Exactly solvable pieces for the SU(4) Heisenberg model on the square-octagon lattice with centred octagons, J = (1, 1, 1)

SU(4) spins, each with four colours, sit on the infinite square-octagon lattice with centred octagons. Its 2D cell has five sites (A, B1 to B4), and B4(1,0) is B4 shifted by (1,0) cells. Each cell's 14 bonds form three symmetry classes:
class 1, J₁ = 1: B1–B2, B1–B4(1,0), B2–B3(0,1), B3–B4(1,−1) (making squares)
class 2, J₂ = 1: B1–B3, B2–B4 (making dimers)
class 3, J₃ = 1: A–B1, A–B1(−1,0), A–B2, A–B2(0,−1), A–B3, A–B3(−1,0), A–B4, A–B4(0,−1) (spokes, making a connected net)
H = Σ J Pᵢⱼ counts each bond once, and Pᵢⱼ swaps two sites' colours. Bound the ground-state energy per site, e.

Decimal bounds are rounded outwards (lower ones down, upper ones up). Gaps and percentages come from the printed numbers.

Let pₖ be the mean of ⟨P⟩ over class k. The classes have 4/5, 2/5 and 8/5 bonds per site, so e = (4/5)p₁ + (2/5)p₂ + (8/5)p₃. An operator inequality on a small piece, averaged over its symmetry copies, constrains p₁, p₂ and p₃ in any state. Minimizing e under such constraints gives a lower bound. A piece's sites are numbered as listed. The sum C of all swaps within a set equals Σ (column − row) over the boxes of its Young diagram, which has at most four rows, and subsets' diagrams combine by the Littlewood–Richardson rule. Diagrams are given by row lengths, in the order of the C terms.

Single bonds allow −1 ≤ p₁, p₂, p₃ ≤ 1, so e ≥ −14/5, with the optimum p = (−1, −1, −1).

Stars.
(a) On the five-arm star {B1, A, B2, B3, A(1,0), B4(1,0)}, P₁₂+P₁₃+P₁₄+P₁₅+P₁₆ = C(1…6) − C(2…6) has minimum −3, at [2,2,1,1] [2,2,1] (C = −5, −2) and [3,1³] [3,1,1] (C = −3, 0), and next −2, for example at [3,2,1] [3,2] (C = 0, 2). Its bonds 1–3, 1–6 (class 1), 1–4 (class 2) and 1–2, 1–5 (class 3) give 2p₁ + p₂ + 2p₃ ≥ −3, which the last optimum's −5 violates.
(b) On the eight-arm star {A, B1, B2, B3, B4, B1(−1,0), B2(0,−1), B3(−1,0), B4(0,−1)}, P₁₂+P₁₃+P₁₄+P₁₅+P₁₆+P₁₇+P₁₈+P₁₉ = C(1…9) − C(2…9) has minimum −3, at [3,3,2,1] [3,3,2] (C = −3, 0), [4,2,2,1] [4,2,2] (C = −1, 2), [4,3,1,1] [4,3,1] (C = 1, 4) and others, and next −2. Its eight bonds of class 3 give 8p₃ ≥ −3, which the last optimum's −8 violates.
By (a) and (b), e = (2/5)(2p₁ + p₂ + 2p₃) + (1/10)(8p₃) ≥ −6/5 − 3/10 = −3/2, now at p = (−5/8, −1, −3/8).

Simplices gain nothing, as p = (−5/8, −1, −3/8) still satisfies both inequalities kept for these pieces: p₂ + 2p₃ ≥ −3, from equal weights on the triangle {A, B1, B3}; and p₁ + 2p₃ ≥ −3, from equal weights on the triangle {A, B1, B2}.

Complete multipartite pieces gain nothing, as p = (−5/8, −1, −3/8) still satisfies all 3 inequalities kept for these pieces, which aren't listed here.

Pieces with weighted inner bonds gain nothing, as p = (−5/8, −1, −3/8) still satisfies all 44 inequalities kept for these pieces, which aren't listed here.

Trial states give upper bounds.
A group of n sites, antisymmetrized in n colours, has P = −1 inside. Between groups of n and m sites with s colours in common, ⟨P⟩ = s/(nm).
Colour {A, B1, B3} with 1,2,3, {B2, B3(0,1), B4(1,0)} with 2,3,4, {B4, B1(−1,0), B3(−1,1)} with 1,2,4, {A(0,1), B2(0,1), B4(0,1)} with 1,2,3 and {A(0,2), B1(0,2), B2(0,2)} with 1,3,4, and repeat by (1,1) and (1,−2). Then p₁ = (5 × (−1) + 6 × 2/9 + 1/3)/12 = −5/18, p₂ = (2 × (−1) + 4 × 2/9)/6 = −5/27 and p₃ = (6 × (−1) + 18 × 2/9)/24 = −1/12, so e ≤ −58/135 < −0.4296.
Colour {A, B1, B3, B2(0,−1)} with 1,2,3,4, {B2, B4, B3(−1,1)} with 1,2,3, {A(0,1), B2(0,1), B4(0,1), B1(−1,1)} with 1,2,3,4 and {A(0,2), B4(0,2), B1(−1,2), B3(−1,2)} with 1,2,3,4, and repeat by (1,0) and (0,3). Then p₁ = (4 × (−1) + 7 × 1/4 + 1/3)/12 = −23/144, p₂ = (4 × (−1) + 2 × 1/4)/6 = −7/12 and p₃ = (9 × (−1) + 15 × 1/4)/24 = −7/32, so e ≤ −32/45 < −0.7111.
Random colours have e = 7/10, and the second state gains 127/90 on that.

Each row keeps the pieces above it, except in the last column. Gaps run from the exact fractions above to the −32/45 of the second state, relative to that gain.
pieces added | inequalities kept for these pieces (the strongest for each left side) | e ≥ | gap | e ≥ from these and single bonds
single bonds | 6 | −2.8000 | 148% | −2.8000
stars | 13 | −1.5000 | 56% | −1.5000
simplices | 2 | −1.5000 | 56% | −2.8000
complete multipartite pieces | 3 | −1.5000 | 56% | −2.8000
pieces with weighted inner bonds | 44 | −1.5000 | 56% | −2.8000
Of the inequalities kept in all rows together, 58 aren't printed above, as no bound in the table needs them.

So −1.5000 ≤ e ≤ −0.7111. The second state leaves slack 239/144 in (a) and 5/4 in (b). Multiplied by 2/5 and 1/10, that is 84% and 16% of the gap of 71/90. With e ≤ −32/45, single bonds and the lettered inequalities force p₁ ≤ 0.362; −0.375 ≤ p₃ ≤ 0.306.

With unweighted pieces alone, the bound depends on the number of colours as follows:
colours | inequalities that decide | e ≥
2 | 2p₁ + p₂ ≥ −1 (three-arm star); p₂ + 2p₃ ≥ 0 (triangle); p₁ + 2p₃ ≥ 0 (triangle) | −2/15
3 | 2p₁ + p₂ + 2p₃ ≥ −2 (five-arm star); 8p₃ ≥ −2 (eight-arm star) | −1
4 | 2p₁ + p₂ + 2p₃ ≥ −3 (five-arm star); 8p₃ ≥ −3 (eight-arm star) | −3/2
5 | 2p₁ + p₂ + 2p₃ ≥ −4 (five-arm star); 8p₃ ≥ −4 (eight-arm star) | −2
6 | p₁ ≥ −1 (bond); p₂ ≥ −1 (bond); 8p₃ ≥ −5 (eight-arm star) | −11/5
8 | p₁ ≥ −1 (bond); p₂ ≥ −1 (bond); 8p₃ ≥ −7 (eight-arm star) | −13/5